Is there a gap in a qutrit chain with the moves 01 ↔ 10 and 12 ↔ 21?

Each site of an infinite chain has the states |0⟩, |1⟩, |2⟩, and H = Σhᵢ, where hᵢ acts on 2 consecutive sites as 3P₁ + 2P₂ + P₃, with orthogonal projectors on
P₁: |01⟩ − 2|10⟩
P₂: 2|12⟩ − |21⟩
P₃: the span of |20⟩, |22⟩
Bound Δ, the infimum of the positive spectrum over all finite defects and domain walls between zero-energy states.

All bounds are rounded outwards (lower ones down, upper ones up). The percentage after “at least” comes from the printed bounds, and is rounded down.

The moves conserve the counts N(1) and N(2). Up to period 3, the repeating patterns on which no term acts are 0 and 1.

Upper bounds. H maps a finite defect in such patterns only to other shapes and positions of it, and any positive level among these is at least Δ (z is the Bloch phase per step, tried at ±1). A search of hundreds of defects for low levels gave these examples:
- …000 1 000… only hops, in steps of 1. On it 5H = 15 − 6z − 6z⁻¹. At z = 1 this is 3/5.
- …111 2 111… only hops, in steps of 1. On it 5H = 10 − 4z − 4z⁻¹. At z = 1 this is 2/5.

On 3 sites, h₁+h₂ splits the strings on which it acts into connected classes:
001 010 100 (and 1 more with this spectrum): [[3,−6,0], [−6,15,−6], [0,−6,12]]/5, eigenvalues 0, 9/5, 21/5
012 021 102: [[11,−4,−6], [−4,2,0], [−6,0,12]]/5, eigenvalues 0, 7/5, 18/5
020 (and 3 more with this spectrum): 1
112 121 211: [[8,−4,0], [−4,10,−4], [0,−4,2]]/5, eigenvalues 0, 6/5, 14/5
120 201 210: [[13,0,−4], [0,8,−6], [−4,−6,14]]/5, characteristic polynomial 25x³ − 175x² + 346x − 172, eigenvalues 0.753, 2.34, 3.91
122 212 221: [[13,−4,0], [−4,10,−4], [0,−4,7]]/5, characteristic polynomial (x − 2)(25x² − 100x + 59), eigenvalues (10 − √41)/5, 2, (10 + √41)/5
220 (and 1 more with this spectrum): 2

Lower bounds. Let εₘ be the least nonzero level of m consecutive terms with open ends. Terms more than 1 apart commute, so their products are ≥ 0, and ‖h‖ ≤ 3. Squaring the block and adding its translates, as Knabe did, then gives Δ ≥ (mεₘ − 3)/(m − 1). Gosset and Mozgunov's weights j(m + 1 − j) on the terms give (ε₇ − 1/4) at m = 7. A semidefinite program also finds a γ for which H² − γH splits into positive m-term pieces and positive distant products, so Δ ≥ γ.
m | largest matrix | εₘ ≥ | in the class of | Knabe | Gosset–Mozgunov | unknowns in the program | γ | seconds
2 | 3 | 0.7193 | 122 | none | none | 4 | 0.399999 | 0.06
3 | 6 | 0.6028 | 1122 | none | none | – | not run | 0.03
4 | 10 | 0.5423 | 11122 | none | none | – | not run | 0.05
5 | 20 | 0.5064 | 111122 | none | 0.0851 | – | not run | 0.1
6 | 35 | 0.4831 | 1111122 | none | 0.167 | – | not run | 0.3
7 | 70 | 0.4670 | 11111122 | 0.0448 | 0.217 | – | not run | 0.8

A short certificate, checked exactly, is M = {h₁,h₂} + ΣᵢΣ_P aᵢ(P) g(P) Pᵢ ≥ 0, where h = Σg(P) P:
projector | g | a₁, a₂ | g − Σa
P₁ | 3 | 4/3, 19/15 | 2/5
P₂ | 2 | 4/5, 4/5 | 2/5
P₃ | 1 | 1/2, 1/10 | 2/5
The anticommutators have total weight 1 at distance 1, as in H², and farther terms commute and have products ≥ 0. So the translates of M add up to at most H² − (2/5)H, and Δ ≥ 2/5. On each class of connected states on which a term acts, M is
001 010 100 (and 1 more with this spectrum): [[19,−56,36], [−56,168,−112], [36,−112,80]]/25, characteristic polynomial x(625x² − 6675x + 1176), eigenvalues 0, 0.179, 10.5
012 021 102: [[100,−28,−88], [−28,8,24], [−88,24,80]]/25, characteristic polynomial x(625x² − 4700x + 336), eigenvalues 0, (94 − 10√85)/25, (94 + 10√85)/25
020 (and 1 more with this spectrum): 1/10
112 121 211: [[32,−48,16], [−48,72,−24], [16,−24,8]]/25, eigenvalues 0 (×2), 112/25
120 201 210: [[229,48,−168], [48,123,−160], [−168,−160,264]]/50, eigenvalues 0.0231, 2.67, 9.63
122 212 221: [[229,−136,32], [−136,144,−88], [32,−88,81]]/50, characteristic polynomial 500x³ − 4540x² + 7185x − 72, eigenvalues 0.0101, 2.03, 7.04
200 (and 1 more with this spectrum): 1/2
220 (and 1 more with this spectrum): 13/5

The certificate meets the last defect's level, so Δ = 2/5 exactly. The level ε₇ exceeds Δ by at least 16%.